The transverse-field Ising model on a singly bridged pair of tetrahedra, at Γ = 3

With Pauli matrices on 8 sites, H = C − Γ Σ Xᵢ and C = Σ J ZᵢZⱼ over 13 bonds:
J = 2 on 1–2, 1–3, 1–4, 2–3, 2–4, 3–4, 5–6, 5–7, 5–8, 6–7, 6–8, 7–8
J = 1 on 4–5
Bound the lowest energy E₀.

Bounds are rounded outwards (lower ones down, upper ones up), and the values g(b) are rounded down before they are summed. Errors come from the printed bounds.

C is least, −9, in 18 configurations, such as {1,2,5,6} down, which frustrates 1–2, 3–4, 5–6, 7–8. So −9 − 8×3 = −33 ≤ E₀ ≤ −24, the energy with every X = 1. Give each site half of its bonds' energy, of size at most ½Σ|J|. Xᵢ anticommutes with that, so E₀ ≥ −6×√(3² + 3²) − 2×√(3² + 3.5²) ≥ −34.676. That ignores frustration. Sharing out only 0.35C, and bounding the rest by C's minimum, E₀ ≥ −0.65×9 − 6×√(3² + 1.05²) − 2×√(3² + 1.225²) ≥ −31.402.

No off-diagonal element is positive, so E₀ ≥ min Hψ/ψ over configurations, for any ψ > 0 (Barta). Take ψ = r^(C/2) with r = 0.884. If flipping site i raises C by 2bᵢ, then Hψ/ψ = Σ g(bᵢ) with g(b) = −b/2 − 3×0.884ᵇ, which is at least −4.766 at b = 7, −4.432 at 6, −4.12 at 5, −3.573 at 3, −3.345 at 2, −3.152 at 1, −2.894 at −1, −2.839 at −2, −2.843 at −3, −3.058 at −5, −3.287 at −6, −3.612 at −7. The worst configuration at each value of C:
C | configurations | down spins of the worst | Hψ/ψ
−9 | 18 | {1,2,5,6} | 2g(3) + 6g(2) ≥ −27.216
−7 | 18 | {1,4,5,6} | 6g(2) + 2g(1) ≥ −26.374
−5 | 48 | {1,2,5} | g(7) + g(3) + 3g(2) + 3g(−2) ≥ −26.891
−3 | 48 | {1,2,6} | g(6) + 3g(2) + g(1) + 2g(−2) + g(−3) ≥ −26.14
−1 | 32 | {1,2,3,5} | 2g(7) + 6g(−2) ≥ −26.566
1 | 32 | {1,6} | 2g(6) + 4g(−2) + 2g(−3) ≥ −25.906
7 | 12 | {1,4} | g(3) + 3g(2) + g(−5) + 3g(−6) ≥ −26.527
9 | 12 | {1,2} | 3g(2) + g(1) + 3g(−6) + g(−7) ≥ −26.66
11 | 16 | {4} | g(7) + 3g(−2) + g(−5) + 3g(−6) ≥ −26.202
13 | 16 | {1} | g(6) + 2g(−2) + g(−3) + 3g(−6) + g(−7) ≥ −26.426
23 | 2 | {1,2,3,4} | 2g(−5) + 6g(−6) ≥ −25.838
25 | 2 | {} | 6g(−6) + 2g(−7) ≥ −26.946
So Barta's bound is E₀ ≥ −27.216.

The eigenvector certifies −26.46451 ≤ E₀ ≤ −26.46450. It has mean X ≈ 0.94, and weight ≈ 0.18 on the 18 minima of C. Optimized Barta and Rayleigh bounds, with sizes counted after symmetry, and errors from that upper end relative to the 2.4645 that it gains below −24:
  log ψ ∝ C (1 parameter): −27.182 (29%) and −26.452 (0.51%)
  a weight per bond (3 parameters): −26.997 (22%) and −26.4581 (0.26%)
  + ZᵢZⱼ at distance 2 (4 parameters): −26.834 (15%) and −26.4621 (0.097%)
  + all ZᵢZⱼ (5 parameters): −26.801 (14%) and −26.4622 (0.093%)
  + any function of each bᵢ (8 parameters): −26.475 (0.43%) and −26.46450 (<0.01%)
Minimizing ⟨H⟩ subject only to ⟨O†O⟩ ≥ 0 needs no enumeration. It gives −26.556 (3.7%; 17 moments) with O spanned by 1 and single Paulis, −26.556 (3.7%; 30 moments) with bond ZZ too and −26.46453 (<0.01%; 112 moments, 0.2 s) with all bond strings.

The two simple lower bounds at other fields, each retuned, with wC shared out among the sites and the rest bounded by C's minimum:
Γ | w | anticommutation ≥ | r | Barta ≥ | E₀ ≤
0.25 | 0.05 | −10.91 | 0.636 | −9.74 | −9.23
1 | 0.1 | −16.49 | 0.779 | −13.59 | −12.44
10 | 1 | −83.84 | 0.9557 | −81.26 | −81.02